Weighted clusters for the spin-1/2 J–Q model on the plaquette square lattice, J = (1, 0.3), Q = 2

Spins 1/2 sit on the infinite plaquette square lattice. Its 2D cell has four sites (A1 to A4), and A2(0,−1) is A2 shifted by (0,−1) cells. Each cell's eight bonds form two symmetry classes:
class 1, J₁ = 1: A1–A2, A1–A4, A2–A3, A3–A4 (making squares)
class 2, J₂ = 0.3: A1–A2(0,−1), A1–A4(−1,0), A2–A3(−1,0), A3–A4(0,1) (making squares)
H = Σ J Sᵢ·Sⱼ − Q Σ R counts each bond once, with Q = 2 and ħ = 1. Each cell has a term R on the ring A1–A2(0,−1)–A3(−1,−1)–A4(−1,0). On a ring 1–2–3–4, R = Π₁₂Π₃₄ + Π₁₄Π₂₃, with the singlet projector Πᵢⱼ = 1/4 − Sᵢ·Sⱼ. Bound the ground-state energy per site, e.

Bounds are rounded outwards (lower ones down, upper ones up). Unless stated otherwise, gaps and percentages come from the printed numbers.

Let c₁, c₂ be the means of ⟨S·S⟩ over each class and r that of ⟨R⟩ over the rings. Then e = c₁ + 0.3 c₂ − 0.5 r. One bond has S·S = −3/4, 1/4 at total spin 0, 1, with levels −0.75, 0.25 in class 1; −0.225, 0.075 in class 2. R lies between 0 and 3/2. Term by term, e ≥ −0.75 − 0.225 − (1/4) × 3 = −1.7250.

Any state bounds e from above. These repeat a unit along the given cell vectors, perhaps with commuting or disjoint gates on top, so that interval arithmetic can evaluate them on the infinite lattice.
optimized unit | repeated by | e ≤
four unentangled spins | (1,0) (0,1) | −0.575 + 10⁻⁶
one 16-site cluster | (2,0) (0,2) | −0.7722
one 16-site cluster joined by three 4-site gates | (2,0) (1,−2) | −0.9278

For Anderson's cluster bound, spread one cell's total couplings, 4 for c₁, 1.2 for c₂ and −2 for r, over the matching terms in a cluster, to make an operator W. Averaged over its symmetry copies, ⟨W⟩ = 4e in the ground state, so e ≥ λ/4 for its lowest eigenvalue λ. The weights can be tuned, and other terms added with weights that cancel over equivalent places, since neither changes that average. These are six of 45 clusters tried with tuned weights, each the best trade-off of bound and simplicity in its size range, except IV, picked as a weaker contrast:
I, A1 with its four neighbours and one further site: A1, A2(0,−1), A4(−1,0), A3(−1,−1), A2, A4
II, A1 with its four neighbours and four further sites: A1, A2(0,−1), A4(−1,0), A3(−1,−1), A2, A4, A3, A2(−1,−1), A4(−1,−1)
III, a class-1 bond with its six neighbours and two further sites: A1, A2, A3(−1,0), A4(−1,0), A3, A4, A1(0,1), A2(0,−1), A3(−1,−1), A4(−1,1)
IV, a class-2 square with its eight neighbours: A1, A2(0,−1), A3(−1,−1), A4(−1,0), A2, A4, A1(−1,0), A1(0,−1), A3(−1,0), A3(0,−1), A2(−1,−1), A4(−1,−1)
V, A1 with its four neighbours and eight further sites: A1, A2(0,−1), A4(−1,0), A3(−1,−1), A2, A4, A3, A3(−1,0), A3(0,−1), A1(1,0), A1(0,1), A2(1,−1), A4(−1,1)
VI, a class-1 square with its eight neighbours and four further sites: A1, A2, A3, A4, A1(1,0), A1(0,1), A2(1,0), A2(0,−1), A3(−1,0), A3(0,−1), A4(−1,0), A4(0,1), A1(1,1), A2(1,−1), A3(−1,−1), A4(−1,1)

The table has certified lower bounds on e, with the number of free weights in brackets. The gap is from a row's best bound to the best trial state's energy, relative to 0.8653, that state's depth below the infinite-temperature energy −0.0625.
cluster | sites | bonds by class | equal weights | tuned weights | added pair terms | added four-site terms | gap | seconds
I | 6 | 2+4 | −1.0639 | −1.0081 (1) | −1.0081 (2) | none free | 9.3% | <0.1
II | 9 | 6+4 | −1.1064 | −1.0018 (3) | −0.9779 (9) | −0.9777 (57) | 5.8% | 0.5
III | 10 | 5+8 | −1.1189 | −0.9842 (6) | −0.9772 (14) | −0.9740 (110) | 5.3% | 3
IV | 12 | 8+8 | −1.0035 | −0.9909 (1) | none free | none free | 7.3% | 0.4
V | 13 | 6+12 | −1.0198 | −0.9790 (8) | −0.9708 (29) | not run | 5.0% | 4
VI | 16 | 8+16 | −1.0048 | −0.9751 (2) | −0.9697 (6) | not run | 4.8% | 22
On VI, tuned weights close 39% of the gap from −1.0048 and added pair terms 7.0%. The 10 sites of III beat the 12 of IV by 0.0169.

Number the sites of V from 1 to 13. Each row's terms share its weight evenly.
for | terms | equal weight | mean in a ground state of that W | tuned weight
c₁ | 1–5, 1–6 | 4/3 | −0.235 | 2.6
c₁ | 2–9, 3–8 | 4/3 | −0.261 | 0.5
c₁ | 5–7, 6–7 | 4/3 | −0.303 | 0.9
c₂ | 1–2, 1–3 | 0.2 | −0.415 | 2.6
c₂ | 2–4, 3–4 | 0.2 | −0.469 | −0.7
c₂ | 5–8, 6–9 | 0.2 | −0.424 | 0.8
c₂ | 5–11, 6–10 | 0.2 | −0.374 | 0.7
c₂ | 8–13, 9–12 | 0.2 | −0.419 | −1
c₂ | 10–12, 11–13 | 0.2 | −0.556 | −1.2
r | 1–2–4–3 | −2/3 | 1.236 | −0.7
r | 10–12–9–6, 11–5–8–13 | −4/3 | 1.243 | −1.3
Equal weights let c₁ be −0.303 on 5–7 but −0.235 on the equivalent 1–5. Tuning gives these two terms the weights 0.45 and 1.3, and both means become −0.177 in a mixture of the tuned W's lowest states. For total Sᶻ = 1/2, 3/2, 5/2, 7/2, 9/2, W's lowest levels are −3.9170, −3.9037, −3.8914, −3.4054, −2.8588, and no other sector goes below the least of them. With these rounded weights, interval Cholesky factorization proves W ≥ −3.9170, so e ≥ −0.9793. The table's −0.9790 comes from a separate certificate, with the weights tuned to seven decimals.

That optimum still tells apart operators that the lattice makes equivalent. Added terms equalize the sets (a), (b) and (c) in turn, each the best of up to four tried, using eleven of the 21 further free weights.
set | added terms | mean just before its turn | weight
(a) | S·S on 1–12, 1–13 | −0.089 | 0.13
(a) | S·S on 2–8, 3–9 | −0.125 | 0.16
(a) | S·S on 2–10, 3–11 | −0.122 | 0
(a) | S·S on 4–5, 4–6 | −0.112 | 0.07
(a) | S·S on 7–12, 7–13 | −0.178 | −0.36
(b) | S·S on 1–4 | 0.238 | −0.38
(b) | S·S on 2–3 | 0.243 | 1.02
(b) | S·S on 5–13, 6–12 | 0.237 | −1.74
(b) | S·S on 8–11, 9–10 | 0.246 | 1.1
(c) | S·S on 1–10, 1–11 | 0.119 | −0.45
(c) | S·S on 2–5, 3–6 | 0.121 | −0.03
(c) | S·S on 2–12, 3–13 | 0.124 | 0.21
(c) | S·S on 4–8, 4–9 | 0.124 | 0.27
(c) | S·S on 7–8, 7–9 | 0.118 | 0
The eleven earlier weights are now 2.62, 0.31, 1.07, 2.25, −1.71, 1.46, 1.46, −1.13, −1.13, −1.11, −0.89. With this rounding, W ≥ −3.8874, so e ≥ −0.9719, a gain of 0.0074. With unrounded weights, the three steps bring 64%, 32% and 4% of the gain. The table's −0.9708 comes from a separate certificate, with all 29 free weights tuned to seven decimals.

The best lower bound is the table's entry for VI with added pair terms, whose certificate isn't printed. So −0.9697 ≤ e ≤ −0.9278, which is 0.3528 to 0.3947 below the unentangled state's −0.575. Diagonalizing 20 sites with periods (2,−1) (1,2) gives an uncertified −0.9556.
uncertified mean | optimum of cluster VI | best trial state | difference × coefficient in e
c₁ | −0.1574 | −0.0669 | 0.0905
c₂ | −0.4677 | −0.4844 | −0.0050
r | 1.3440 | 1.4311 | −0.0436
The last column adds up to 0.0419, which is cluster VI's gap.

Retuning cluster V, without added terms, at other values of Q gives these bounds, beside its uncertified means:
Q | e ≥ | c₁ | c₂ | r
0.5 | −0.5866 | −0.42 | −0.28 | 0.65
1 | −0.6865 | −0.34 | −0.37 | 0.95
1.5 | −0.8209 | −0.24 | −0.43 | 1.19
2.5 | −1.1492 | −0.14 | −0.48 | 1.39
3 | −1.3256 | −0.11 | −0.49 | 1.43
4 | −1.6872 | −0.08 | −0.49 | 1.46
Used as a trial state at another Q, the original ground state has energy e + (−0.25 r)(Q − 2), which can't be below that row's bound. Since e ≤ −0.9278, Q = 1 gives r ≥ (−0.6865 + 0.9278)/0.25 ≥ 0.965.